H₅⁴⁺ as a trigonal bipyramid: a lower bound from the local energy, built term by term

An electron moves around these fixed nuclei, with positions (x, y, z) in bohr:
  1: charge 1 at (0.81, 0, 0)
  2: charge 1 at (−0.4, 0.7, 0)
  3: charge 1 at (−0.4, −0.7, 0)
  4: charge 1 at (0, 0, 1.15)
  5: charge 1 at (0, 0, −1.15)
E is the ground-state energy. In atomic units, without the constant repulsion between the nuclei, H = −∇²/2 + V, where V is the sum over the nuclei of −(charge)/(distance from the nucleus). Write Δ for ∇².
A variational calculation with many Gaussians gives E ≈ −3.7228 (computed). The task is to prove a lower bound without a basis set.

Terms that are alike share a coefficient, and are written as sums:
  Σ is over all the nuclei
  Σ_A is over nuclei 1, 2 and 3
  Σ_B is over nuclei 4 and 5
  Σ_K is over the pairs (1, 2), (1, 3) and (2, 3), 1.4 apart
  Σ_L is over the pairs (1, 4), (1, 5), (2, 4), (2, 5), (3, 4) and (3, 5), 1.4 apart
  Σ_U is over the triples (1, 2, 4), (1, 2, 5), (1, 3, 4), (1, 3, 5), (2, 3, 4) and (2, 3, 5)
Inside a sum, a, b and d are the electron's distances from the first, second and third nucleus. So |∇a| = 1 and Δa = 2/a, and c = ∇a·∇b is the cosine of the angle between the directions to the two nuclei. Also r² = x² + y² + z².

The local energy of φ = exp(−S) is
  W = Hφ/φ = V + ΔS/2 − |∇S|²/2.
For any state ψ, integration by parts gives ⟨ψ|H − W|ψ⟩ = ∫|∇ψ − ψ∇φ/φ|²/2 ≥ 0, so E ≥ inf W (Barta's inequality). Here S must be finite inside the region. It may have cusps, but no kink across a surface, which would add a delta function to W. W is concave in the coefficients of S, so optimizing them is a convex problem with one constraint for each configuration, and only a few constraints are active. Adding a multiple of f to S changes W at the rate Δf/2 − ∇S·∇f. It can raise the best bound by at most its coefficient times the sum of these rates, weighted by the active constraints' Lagrange multipliers. Limits are for ε → 0⁺. Where W diverges, the constraint is that its leading coefficient is not negative, and the rates are those of that coefficient. The rates use the printed coefficients. Multipliers and optimized values are only computed. The multipliers add up to 1, apart from those where W diverges, and negligible ones are left out. “Proved” means that W ≥ the bound was verified for all configurations by interval arithmetic on boxes, with 1/r as a coordinate far away, and with each pole bounded through its coefficient. Proved bounds are rounded down, and the gaps and their percentages come from the bounds and E as printed.

Start with S = α Σ_A(a) + β Σ_B(a), a product of orbitals on all the nuclei. W's poles at the nuclei must not be negative, so α ≥ 1 and β ≥ 1. But far away all the ∇a are parallel, so |∇S|² tends to at least 25, and the best bound is only −25/2. S needs each cusp only near its own nucleus.

Each new term comes from a scan of simple ones, with additive constants sized from the variational calculation. Every candidate in turn is added, with all the coefficients roughly optimized, and one is picked by how close its bound comes to the computed E, with a penalty for a long formula. The other candidates shown are sampled afterwards, favouring those that gain, but leaving out any that beat it or nearly tie. Pairs of the candidates shown are tried too, though some may be skipped. A pair is kept only if it looks clearly better than those tried that include the term picked and have no tiny coefficient. The search also tries dropping a term that it added earlier, or changing any additive constant in it. These tries are reported only when they are adopted.

Round 1. About 130 candidates are tried for a term γf, including these:
  f = Σ_L(b/(1 + a)), Δf = Σ_L(2/(b(1 + a)) − 2b/(a(1 + a)²) − 2c/(1 + a)² + 2b/(1 + a)³).
  f = ln(Σ(exp(−1.2a))), for which, with m for the sum, ∇m = Σ((−1.2 exp(−1.2a))∇a), Δm = Σ((1.44 − 2.4/a) exp(−1.2a)) and Δf = Δm/m − |∇m|²/m².
  f = Σ_K(1/(a² + b²)), Δf = Σ_K(−12/(a² + b²)² + 8a²/(a² + b²)³ + 8b²/(a² + b²)³ + 16abc/(a² + b²)³).
  f = Σ_K((a − b)²/(a + b)²), Δf = Σ_K(4(a − b)/(a(a + b)²) − 4(a − b)/(b(a + b)²) + 4(1 − c)/(a + b)² − 4(a − b)²/(a(a + b)³) − 4(a − b)²/(b(a + b)³) + 12(1 + c)(a − b)²/(a + b)⁴).
  f = Σ_L(ab/(a + b)), Δf = Σ_L(2a/(b(a + b)) + 2b/(a(a + b)) + 2c/(a + b) − 2a(2 + c)/(a + b)² − 2b(2 + c)/(a + b)² + 4ab(1 + c)/(a + b)³).
  f = z²/(0.2 + r²)², Δf = 2/(0.2 + r²)² − 28z²/(0.2 + r²)³ + 24r²z²/(0.2 + r²)⁴.
  f = Σ_K(ln(2 + (a − b)²)), Δf = Σ_K(4(a − b)/(a(2 + (a − b)²)) − 4(a − b)/(b(2 + (a − b)²)) + 4(1 − c)/(2 + (a − b)²) + 8(a − b)²(c − 1)/(2 + (a − b)²)²).
With all the coefficients optimized again:
  f | best γ | bound
  Σ_L(b/(1 + a)) | −0.68 | −4.26
  ln(Σ(exp(−1.2a))) | −1.3 | −3.81
  Σ_K(1/(a² + b²)) | no gain (meaning under about 1% of what is left to gain)
  Σ_K((a − b)²/(a + b)²) | −0.39 | −5.09
  Σ_L(ab/(a + b)) | 0.61 | −4.18
  z²/(0.2 + r²)² | no gain
  Σ_K(ln(2 + (a − b)²)) | −0.56 | −5.37
Keep ln(Σ(exp(−1.2a))), so that S = α Σ_A(a) + β Σ_B(a) + γ ln(Σ(exp(−1.2a))).
With γ = −1.3, β = 0.06 and α = 0.2, E ≥ −3.814 is proved, which leaves a gap of 0.091 to the computed E.
At the optimum, the active constraints are:
  (1) (−0.66, 0, 0.47), 0.88 from nuclei 2 and 3: multiplier 0.37
  (2) (−0.59, 1.04, 0), 0.39 from nucleus 2: multiplier 0.35
  (3) (0, 0, 0.3), 0.85 from nucleus 4: multiplier 0.25
  (4) (0, 0, 1.34), 0.19 from nucleus 4: multiplier 0.03

Round 2. About 110 candidates are tried for a term δf, including these:
  f = Σ_U(ln(a² + b² + d²)).
  f = Σ_L((a − b)²), Δf = Σ_L(12 − 4a/b − 4b/a − 4c).
  f = Σ_L(a/(a + b)), Δf = Σ_L(2/(a(a + b)) − 2(2 + c)/(a + b)² − 2a/(b(a + b)²) + 4a(1 + c)/(a + b)³).
  f = 1/(0.2 + r²), Δf = 8r²/(0.2 + r²)³ − 6/(0.2 + r²)².
  f = Σ_A(1/(0.2 + a²)), Δf = Σ_A(8a²/(0.2 + a²)³ − 6/(0.2 + a²)²).
  f = √(2 + r²), Δf = 3/√(2 + r²) − r²/((2 + r²)√(2 + r²)).
  f = Σ_A(a²/(1 + a)), Δf = Σ_A(6/(1 + a) − 6a/(1 + a)² + 2a²/(1 + a)³).
With all the coefficients optimized again:
  f | rates at (1), (2), (3), (4) | weighted sum | best δ | bound
  Σ_U(ln(a² + b² + d²)) | 0.748, −8.72, 15.5, −8.92 | 0.83 | no gain
  Σ_L((a − b)²) | 3.5, −3.5, 9.4, −37 | 1.3 | 0.012 | −3.803
  Σ_L(a/(a + b)) | −0.22, −0.17, 0.011, −3.7 | −0.25 | −0.042 | −3.803
  1/(0.2 + r²) | 2.9, 2.1, −18, 1.6 | −2.6 | no gain
  Σ_A(1/(0.2 + a²)) | 3.6, 4.2, 1.3, 2.7 | 3.2 | 0.010 | −3.796
  √(2 + r²) | 0.20, −0.65, 0.94, −0.81 | 0.057 | 1.1 | −3.755
  Σ_A(a²/(1 + a)) | 0.49, −1.6, 2.7, −2.8 | 0.21 | 0.15 | −3.781
Keep √(2 + r²), so that S = α Σ_A(a) + β Σ_B(a) + γ ln(Σ(exp(−1.2a))) + δ√(2 + r²).
With δ = 1.1, γ = −1.55, β = −0.11 and α = −0.061, E ≥ −3.757 is proved, which leaves a gap of 0.034.
At the optimum, the active constraints are:
  (1) (0.55, 0, 0.51), 0.57 from nucleus 1: multiplier 0.7
  (2) (1.6, 0, 0), 0.79 from nucleus 1: multiplier 0.23
  (3) (1.01, 0, 0), 0.20 from nucleus 1: multiplier 0.07

Round 3. About 100 candidates are tried for a term ηf, including these:
  f = Σ_L(1/(2 + ab)), Δf = Σ_L(−2a/(b(2 + ab)²) − 2b/(a(2 + ab)²) − 2c/(2 + ab)² + 2a²/(2 + ab)³ + 2b²/(2 + ab)³ + 4abc/(2 + ab)³).
  f = Σ_K((a − b)²/(a + b)²).
  f = Σ_L((a − b)³), Δf = Σ_L(−6a²/b + 30a + 6b²/a − 30b − 12ac + 12bc).
  f = √(0.2 + r²), Δf = 3/√(0.2 + r²) − r²/((0.2 + r²)√(0.2 + r²)).
  f = Σ_L(ln(2 + (a − b)²)), Δf = Σ_L(4(a − b)/(a(2 + (a − b)²)) − 4(a − b)/(b(2 + (a − b)²)) + 4(1 − c)/(2 + (a − b)²) + 8(a − b)²(c − 1)/(2 + (a − b)²)²).
  f = Σ_U(1/(a + b + d)).
With all the coefficients optimized again:
  f | rates at (1), (2), (3) | weighted sum | best η | bound
  Σ_L(1/(2 + ab)) | −0.28, 1.4, −0.66 | 0.080 | 0.036 | −3.753
  Σ_K((a − b)²/(a + b)²) | 0.30, 0.94, −5.2 | 0.062 | no gain
  Σ_L((a − b)³) | 2.9, 0.94, 34 | 4.6 | 0.0016 | −3.748
  √(0.2 + r²) | 0.38, −1.5, −0.85 | −0.14 | −0.016 | −3.754
  Σ_L(ln(2 + (a − b)²)) | 0.93, 0.28, −3.6 | 0.46 | 0.048 | −3.751
  Σ_U(1/(a + b + d)) | −0.35, 1.2, 0.78 | 0.086 | no gain
Some of their pairs, including the one that looked best, as ηf + ζg:
  f | g | best η, ζ | bound
  Σ_L((a − b)³) | √(0.2 + r²) | 0.0016, −0.0017 | −3.748
  Σ_K((a − b)²/(a + b)²) | Σ_L(ln(2 + (a − b)²)) | −0.013, 0.043 | −3.750
  Σ_L(ln(2 + (a − b)²)) | Σ_U(1/(a + b + d)) | 0.030, 0.036 | −3.742
  Σ_L((a − b)³) | Σ_L(ln(2 + (a − b)²)) | 0.0018, 0.0096 | −3.746
Keep Σ_L(ln(2 + (a − b)²)) and Σ_U(1/(a + b + d)), so that S = α Σ_A(a) + β Σ_B(a) + γ ln(Σ(exp(−1.2a))) + δ√(2 + r²) + η Σ_L(ln(2 + (a − b)²)) + ζ Σ_U(1/(a + b + d)).
With ζ = 0.036, η = 0.03, δ = 0.8, γ = −1.58, β = −0.056 and α = −0.0202, E ≥ −3.7422 is proved, which leaves a gap of 0.019.
At the optimum, the active constraints are:
  (1) (0.55, 0, 0.42), 0.49 from nucleus 1: multiplier 0.59
  (2) (0, 0, 1.7), 0.55 from nucleus 4: multiplier 0.2
  (3) (1, 0, 0.6), 0.63 from nucleus 1: multiplier 0.16
  (4) (0.2, 0.4, 0), 0.67 from nucleus 2: multiplier 0.05

Round 4. About 80 candidates are tried for a term κf, including these:
  f = z²/(2 + r²)², Δf = 2/(2 + r²)² − 28z²/(2 + r²)³ + 24r²z²/(2 + r²)⁴.
  f = (x³ − 3xy²)/(1 + r²)², Δf = −36x³/(1 + r²)³ + 108xy²/(1 + r²)³ + 24r²x³/(1 + r²)⁴ − 72r²xy²/(1 + r²)⁴.
  f = Σ_L(a/(1 + b)), Δf = Σ_L(2/(a(1 + b)) − 2a/(b(1 + b)²) − 2c/(1 + b)² + 2a/(1 + b)³).
  f = Σ_L(ln(0.2 + (a − b)²)), Δf = Σ_L(4(a − b)/(a(0.2 + (a − b)²)) − 4(a − b)/(b(0.2 + (a − b)²)) + 4(1 − c)/(0.2 + (a − b)²) + 8(a − b)²(c − 1)/(0.2 + (a − b)²)²).
  f = Σ_L(ln(0.2 + ab)), Δf = Σ_L(2a/(b(0.2 + ab)) + 2b/(a(0.2 + ab)) + 2c/(0.2 + ab) − a²/(0.2 + ab)² − b²/(0.2 + ab)² − 2abc/(0.2 + ab)²).
  f = z²/(1 + r²), Δf = 2/(1 + r²) − 14z²/(1 + r²)² + 8r²z²/(1 + r²)³.
  f = Σ_K(ab/(0.3 + a + b)), Δf = Σ_K(2a/(b(0.3 + a + b)) + 2b/(a(0.3 + a + b)) + 2c/(0.3 + a + b) − 2a(2 + c)/(0.3 + a + b)² − 2b(2 + c)/(0.3 + a + b)² + 4ab(1 + c)/(0.3 + a + b)³).
With all the coefficients optimized again:
  f | rates at (1), (2), (3), (4) | weighted sum | best κ | bound
  z²/(2 + r²)² | −0.051, −0.071, −0.035, 0.21 | −0.039 | −0.12 | −3.7377
  (x³ − 3xy²)/(1 + r²)² | −0.83, 0, −0.98, 1.0 | −0.60 | −0.0039 | −3.7400
  Σ_L(a/(1 + b)) | 1.2, −2.0, −0.99, 2.3 | 0.26 | 0.012 | −3.7392
  Σ_L(ln(0.2 + (a − b)²)) | −7.6, −6.9, −7.7, 2.4 | −7.0 | −0.00051 | −3.7394
  Σ_L(ln(0.2 + ab)) | 3.2, −12, −6.3, 4.3 | −1.3 | −0.0010 | −3.7407
  z²/(1 + r²) | −0.13, −1.0, −0.16, 0.83 | −0.26 | −0.026 | −3.7373
  Σ_K(ab/(0.3 + a + b)) | 0.896, −2.34, −0.805, 0.743 | −0.031 | −0.024 | −3.7411
Keep z²/(1 + r²), so that S = α Σ_A(a) + β Σ_B(a) + γ ln(Σ(exp(−1.2a))) + δ√(2 + r²) + η Σ_L(ln(2 + (a − b)²)) + ζ Σ_U(1/(a + b + d)) + κz²/(1 + r²).
With κ = −0.026, ζ = 0.03, η = 0.03, δ = 0.93, γ = −1.585, β = −0.099 and α = −0.0324, E ≥ −3.7377 is proved, which leaves a gap of 0.015.
At the optimum, the active constraints with the largest multipliers, apart from those where W diverges, are:
  (1) (1.16, 0, 0.57), 0.67 from nucleus 1: multiplier 0.418
  (2) (0.27, 0.45, 0), 0.70 from nucleus 1: multiplier 0.23
  (3) (0.68, 0, 0.47), 0.49 from nucleus 1: multiplier 0.17
  (4) (0.02, 0, 0.67), 0.48 from nucleus 4: multiplier 0.15

Round 5. About 70 candidates are tried for a term νf, including these:
  f = (x³ − 3xy²)/(2 + r²)³, Δf = −54x³/(2 + r²)⁴ + 162xy²/(2 + r²)⁴ + 48r²x³/(2 + r²)⁵ − 144r²xy²/(2 + r²)⁵.
  f = z²/(2 + r²)².
  f = Σ_K((a − b)⁴), Δf = Σ_K(8(a − b)³/a − 8(a − b)³/b + 24(1 − c)(a − b)²).
  f = Σ_L(ln(1 + (a − b)²)), Δf = Σ_L(4(a − b)/(a(1 + (a − b)²)) − 4(a − b)/(b(1 + (a − b)²)) + 4(1 − c)/(1 + (a − b)²) + 8(a − b)²(c − 1)/(1 + (a − b)²)²).
With all the coefficients optimized again:
  f | best ν | bound
  (x³ − 3xy²)/(2 + r²)³ | −0.011 | −3.7370
  z²/(2 + r²)² | −0.042 | −3.7371
  Σ_K((a − b)⁴) | no gain
  Σ_L(ln(1 + (a − b)²)) | −0.012 | −3.7358
Keep Σ_L(ln(1 + (a − b)²)), so that S = α Σ_A(a) + β Σ_B(a) + γ ln(Σ(exp(−1.2a))) + δ√(2 + r²) + η Σ_L(ln(2 + (a − b)²)) + ζ Σ_U(1/(a + b + d)) + κz²/(1 + r²) + ν Σ_L(ln(1 + (a − b)²)).
With ν = −0.01, κ = −0.03, ζ = 0.023, η = 0.05, δ = 0.95, γ = −1.612, β = −0.107 and α = −0.045, E ≥ −3.7365 is proved, which leaves a gap of 0.014.
At the optimum, the active constraints are:
  (1) (0.73, 0, 0.64), 0.64 from nucleus 1: multiplier 0.43
  (2) (0.43, 0, 0), 0.38 from nucleus 1: multiplier 0.26
  (3) (1.25, 0, 0.57), 0.72 from nucleus 1: multiplier 0.24
  (4) (0, 0, 1.33), 0.18 from nucleus 4: multiplier 0.04
  (5) (0.8, 1.3, 0), 1.3 from nuclei 1 and 2: multiplier 0.03

Round 6. About 60 candidates are tried for a term τf, including these:
  f = Σ_K(1/(a + b)), Δf = Σ_K(−2/(a(a + b)²) − 2/(b(a + b)²) + 4(1 + c)/(a + b)³).
  f = Σ_L(a/(1 + b)).
  f = (x³ − 3xy²)/(2 + r²)³.
  f = Σ_U(abd/(a + b + d)³).
  f = Σ_K(1/(a² + b²)).
One more from the sample is left out, because its weighted sum of rates is unreliable.
With all the coefficients optimized again:
  f | rates at (1), (2), (3), (4), (5) | weighted sum | best τ | bound
  Σ_K(1/(a + b)) | 0.75, −3.2, 1.2, 1.0, 0.97 | −0.15 | −0.030 | −3.7337
  Σ_L(a/(1 + b)) | −0.51, 3.5, −1.3, −14, −1.2 | −0.22 | −0.017 | −3.7340
  (x³ − 3xy²)/(2 + r²)³ | −0.12, −0.094, −0.13, 0, 0.13 | −0.10 | −0.0073 | −3.7352
  Σ_U(abd/(a + b + d)³) | −0.0574, 0.112, −0.0715, 0.372, −0.0399 | 0.00096 | no gain
  Σ_K(1/(a² + b²)) | 1.5, −4.5, 1.5, 1.5, 1.3 | −0.066 | no gain
Keep Σ_K(1/(a + b)), so that S = α Σ_A(a) + β Σ_B(a) + γ ln(Σ(exp(−1.2a))) + δ√(2 + r²) + η Σ_L(ln(2 + (a − b)²)) + ζ Σ_U(1/(a + b + d)) + κz²/(1 + r²) + ν Σ_L(ln(1 + (a − b)²)) + τ Σ_K(1/(a + b)).
With τ = −0.03, ν = −0.024, κ = −0.037, ζ = 0.062, η = 0.094, δ = 0.83, γ = −1.668, β = −0.081 and α = −0.0477, E ≥ −3.734 is proved, which leaves a gap of 0.011.

In all, S = −0.0477 Σ_A(a) − 0.081 Σ_B(a) − 1.668 ln(Σ(exp(−1.2a))) + 0.83√(2 + r²) + 0.094 Σ_L(ln(2 + (a − b)²)) + 0.062 Σ_U(1/(a + b + d)) − 0.037z²/(1 + r²) − 0.024 Σ_L(ln(1 + (a − b)²)) − 0.03 Σ_K(1/(a + b))
gives E ≥ −3.734. The gap is 0.30% of the binding energy, −E.